Gap of a frustration-free condensate with 3 modes

N bosons with annihilators a, b, c have the Hamiltonian H/N, where H = 2B₁†B₁ + 2B₂†B₂ + B₃†B₃ + 3B₄†B₄ + B₅†B₅ + B₆†B₆ and
B₁ = a² − ab
B₂ = 2ab − ac
B₃ = ab − b²
B₄ = 2ab − bc
B₅ = ac − bc
B₆ = 4b² − c²
Bound the least nonzero level Δ as N → ∞.

All bounds are rounded outwards (lower ones down, upper ones up). The percentage width comes from the printed bounds.

H is a sum of positive terms hᵢⱼ, one for each pair of particles. On monomials in the creation operators it acts by differentiation, and is an integer matrix. Two particles: H = [[4,−2,0,0,0,0], [−4,23,−4,−2,−6,0], [0,−4,3,0,−1,0], [0,−1,0,34,0,−8], [0,−6,−1,0,4,0], [0,0,0,−8,0,2]] on a²,ab,ac,b²,bc,c². So a pair term has norm at most 36.058.

Upper bounds. A condensate φ on which every B vanishes has zero energy. Move one boson to an eigenvector of the weighted sum of ∇B∇Bᵀ/|φ|². That state is an eigenstate of H/N up to an error of order 1/√N, so each nonzero eigenvalue x is at least Δ. For example, by amplitudes a:b:c,
1:1:2 has [[19,−7,−6], [−7,79,−36], [−6,−36,21]]/6, x(6x² − 119x + 363) = 0, so Δ ≤ 3.766.

Lower bounds. H² sums products of pair terms that coincide (≥ 0), share one particle (T) or are disjoint (R ≥ 0). If T + tR ≥ κH for n particles and some fixed t, averaging over the n-subsets of N particles gives T + tR(n − 3)/(N − 3) ≥ κH(N − 2)/(n − 2). For large N the left side is at most H², so Δ ≥ κ/(n − 2). For n = 3, κ is the least generalized eigenvalue away from the zero mode. On the class of connected states on which H acts:
a³,a²b,a²c,ab²,abc,ac²,b³,b²c,bc²,c³: H = [[12,−4,0,0,0,0,0,0,0,0], [−12,50,−8,−6,−6,0,0,0,0,0], [0,−8,10,0,−3,0,0,0,0,0], [0,−6,0,80,−4,−8,−6,−12,0,0], [0,−12,−6,−8,30,−8,0,−4,−12,0], [0,0,0,−8,−4,8,0,0,−2,0], [0,0,0,−2,0,0,102,0,−8,0], [0,0,0,−12,−2,0,0,42,0,−24], [0,0,0,0,−6,−2,−24,0,10,0], [0,0,0,0,0,0,0,−8,0,6]], T = [[120,−140,16,20,12,0,0,0,0,0], [−420,1514,−248,−510,−282,80,24,72,72,0], [48,−248,106,64,−35,8,0,8,12,0], [60,−510,64,4284,−256,−384,−750,−1132,96,288], [72,−564,−70,−512,464,−20,312,−112,−148,48], [0,80,8,−384,−10,44,96,104,−22,0], [0,8,0,−250,52,32,6942,12,−608,0], [0,72,8,−1132,−56,104,36,780,12,−288], [0,72,12,96,−74,−22,−1824,12,194,0], [0,0,0,96,8,0,0,−96,0,24]], κ = −11.49
That proves nothing.

Lower bounds on Δ as n grows. Knabe's version uses only the n-particle gap ε and the pair term's norm, and the other columns are κ/(n − 2):
n | largest matrix | gap ε of H ≥ | Knabe (ε − 36.058)/(n − 2) | t = 0 | t = 1 | t = 100 | seconds
3 | 10 | 1.628 | none | fails (≈ −11) | fails (≈ −11) | fails (≈ −11) | 0.02
4 | 15 | 4.255 | none | fails (≈ −7.2) | fails (≈ −5.9) | 2.33 | 0.02
5 | 21 | 8.065 | none | fails (≈ −5.1) | fails (≈ −3.0) | 3.51 | 0.02
7 | 36 | 18.55 | none | fails (≈ −2.8) | 0.411 | 3.694 | 0.03
10 | 66 | 31.92 | none | fails (≈ −1.0) | 2.51 | 3.730 | 0.04
15 | 136 | 50.91 | 1.14 | 0.315 | 3.05 | 3.745 | 0.1
25 | 351 | 88.62 | 2.28 | 1.29 | 3.37 | 3.754 | 0.7

So 3.754 ≤ Δ ≤ 3.766, a width of 0.32% of the upper bound. A worst state (uncertified) at n = 25, t = 100 has mean composition 19:16:65%, against 17:17:67% (100% in all before rounding) for the best condensate above.